Lower bounds from spin-reflection positivity for the complete graph on 7 sites in the attractive Hubbard model

The seven sites have one orbital each, and the 21 bonds are 1–2–…–7, 1–3, 1–4, 1–5, 1–6, 1–7, 2–4, 2–5, 2–6, 2–7, 3–5, 3–6, 3–7, 4–6, 4–7 and 5–7. The Hamiltonian is H = −Σ tᵢⱼhᵢⱼ + U Σ nᵢ↑nᵢ↓, where hᵢⱼ = Σσ (c†ᵢσ cⱼσ + h.c.) hops along a bond. The hopping tᵢⱼ is 0.3 on 2–3, 2–4, 2–5, 2–6 and 2–7, and 1 on the other bonds, with U = −2.

E(N) is the lowest energy of this finite lattice model with N electrons. We certify E(6) and its even neighbours.

Bounds are rounded outwards (lower ones down, upper ones up), unless marked ≈. Differences and percentages come from the printed numbers.

Every multiplet of 6 electrons has a state with three of each spin. Its amplitudes form a 35×35 matrix W, indexed by the up and down occupations a and b. H acts as L(W) = TW + WT + D∘W, where T is the one-body operator for three spinless fermions, ∘ multiplies entries and D(a, b) = −2a·b. So D is minus a Gram matrix.

Replacing a Hermitian W by |W| can't raise that term and changes no other, so some lowest state has W₀ ⪰ 0 (Lieb). If W ≻ 0 and L(W) ⪰ eW, then E(6) tr(W₀W) = tr(W₀L(W)) ≥ e tr(W₀W). This matrix form of Barta's bound needs only 35×35 factorizations for 1,225 amplitudes. The one-electron levels are −5.203, −0.143, 1 (four times) and 1.346. W = 1 has L(W) = 2T − 6, so the lowest three give e ≈ 2×(−4.346) − 6 = −14.692. The best determinant found gives −12.71519 and a converged Lanczos vector −13.06884. Errors below are measured from the latter, as shares of the correlation energy between the two, 0.35365.

The matrix exp(−βT) is a number-projected BCS state, and multiplying its entries by exp(−gD), a Gutzwiller factor, keeps it positive. With tr W² = 1 and δ = 10⁻⁷ added to the diagonal, the largest e and the Rayleigh quotient bracket E(6) (a dash is below −100):

β | g = 0 | g = 0.05 | g = 0.1 | g = 0.2 | g = 0.3
0.3 | [−13.42, −12.14] | [−13.49, −11.9] | [−13.55, −11.7] | [−13.68, −11.2] | [−13.80, −10.6]
0.5 | [−21.2, −12.48] | [−13.26, −12.46] | [−13.33, −12.37] | [−13.46, −12.0] | [−13.59, −11.5]
0.7 | [−78, −12.61] | [−15.6, −12.64] | [−13.23, −12.60] | [−13.36, −12.35] | [−13.49, −11.9]
1.5 | [–, −12.82] | [−22.0, −12.91] | [−13.80, −12.93] | [−13.36, −12.78] | [−13.37, −12.40]
3 | [–, −12.78] | [−30, −12.90] | [−18.5, −12.96] | [−15.0, −12.87] | [−13.75, −12.53]
10 | [–, −12.75] | [–, −12.88] | [–, −12.94] | [–, −12.87] | [–, −12.54]

The best lower bound here, at β = 0.7 and g = 0.1, errs by 46%, and the best upper bound, at β = 3 and g = 0.1, by 31%. The latter state's own lower bound is worse than that of W = 1. Lanczos vectors grown from W = 1 needn't be positive, so δ is tuned for their lower bounds.

steps | least eigenvalue of W | δ | E(6) ≥ | error | E(6) ≤ | error
4 | −0.005 | 0.1 | −13.51 | 125% | −12.848 | 62%
8 | 7×10⁻⁴ | 0.03 | −13.18 | 31% | −13.0631 | 1.6%
12 | 9×10⁻⁴ | 0.003 | −13.081 | 3.4% | −13.06881 | 0.0085%

After 14 Lanczos steps, W's eigenvalues begin 0.489, 0.489, 0.489, 0.489 and 0.163. With δ = 10⁻⁷ it proves −13.06885 ≤ E(6) ≤ −13.06884, in <0.01 s. Other sectors go the same way.

N | size of W | free electrons | E(N) ≥ | E(N) ≤ | E(N) − E(N − 2)
2 | 7 | −10.406 | −10.7658 | −10.7657 | –
4 | 21 | −10.692 | −12.7233 | −12.7232 | [−1.9576, −1.9574]
6 | 35 | −8.692 | −13.0689 | −13.0688 | [−0.3457, −0.3455]
8 | 35 | −6.692 | −13.3914 | −13.3913 | [−0.3226, −0.3224]
10 | 21 | −4.692 | −13.6940 | −13.6939 | [−0.3027, −0.3025]

So at N = 6 the next pair costs 0.0229 to 0.0233 more than the last, against 0.000 for free electrons.